Stability against breakup of charges (−2, +3, +3, −2) of masses (10, 1, 1, 1)

Four point charges move in continuous three-dimensional space, with H = Σ pᵢ²/2mᵢ + Σᵢ<ⱼ qᵢqⱼ/rᵢⱼ and ħ = 1. Particles 1 to 4 have charges −2, +3, +3, −2 and masses 10, 1, 1, 1. E is the bottom of the spectrum, at zero total momentum, with identical particles symmetric in space. Labels such as 12 name groups of particles. Is there a bound state, and by how much?

All bounds are rounded outwards (lower ones down, upper ones up). Percentages come from the printed numbers and, except the first trial function's, are rounded down.

By the HVZ theorem the continuum starts at the lowest breakup into two fragments. A trial energy proves binding only against lower bounds on those. A fragment with no attraction counts as 0, and a pair with attraction −g/r and ν = 1/mᵢ + 1/mⱼ has −g²/(2ν). Triples are bounded below by a verified local energy (Barta) or by their pairs. Upper bounds come from Gaussians or from their own breakups. Rounded outwards:
12, 13: g = 6, ν = 1.1, energy [−16.3637, −16.3636]
24, 34: g = 6, ν = 2, energy −9
123: [−16.3871, −16.3636], not shown to be below its pair 12
124, 134: [−18.3229, −18.2642], at least 11% below its pair 12
234: [−9.0121, −9.0000], not shown to be below its pair 24

The breakups, up to symmetry, are:
fragments | their charges | energy
12 + 34 | +1, +1 | [−25.3637, −25.3636]
124 + 3 | −1, +3 | [−18.3229, −18.2642]
123 + 4 | +4, −2 | [−16.3871, −16.3636]
234 + 1 | +4, −2 | [−9.0121, −9.0000]
14 + 23 | −4, +6 | 0
The lowest is 12 + 34.

A first trial function is exp(−Σ aᵢⱼrᵢⱼ²), with a₁₂ = a₁₃ = 2.7, a₂₄ = a₃₄ = 1.2 and the rest zero. Its kinetic energy is (3/2)Σaν ≈ (3/2)(2 × 2.7 × 1.1 + 2 × 1.2 × 2) ≈ 16.11. Each ⟨1/r⟩ is √(8/(πΩ)), where Ω is the pair's resistance in a network of conductances aᵢⱼ: Ω₁₂ = Ω₁₃ = 0.3134, Ω₁₄ = 0.6019, Ω₂₃ = 0.5128, Ω₂₄ = Ω₃₄ = 0.5449. The potential energy is −12 × 2.850 + 4 × 2.057 + 9 × 2.228 − 12 × 2.162 ≈ −31.86. The total, about −15.75, is 38% short of −25.3637.

Sums of such Gaussians, symmetrized and with every aᵢⱼ locally optimized as a random search adds terms, under a growing cap on their widths, give in ball arithmetic the upper bounds U. Margins are relative, and rounded down.
Gaussians | U | margin below −25.3637 | seconds
1 | −21.26 | −16.2% | 0.07
3 | −24.34 | −4.04% | 0.2
8 | −25.11 | −1.01% | 0.7
20 | −25.2530 | −0.437% | 1.6
60 | −25.2997 | −0.253% | 3.6
200 | −25.3433 | −0.0805% | 16

The best U stays 0.020 above the fragments' upper bound, with ⟨r₂₃⟩ = 56 in the last trial state. So no binding is found, though these bounds don't exclude it. A separate splitting of H into triples gives E ≥ −29.434, so the binding energy is at most 4.08.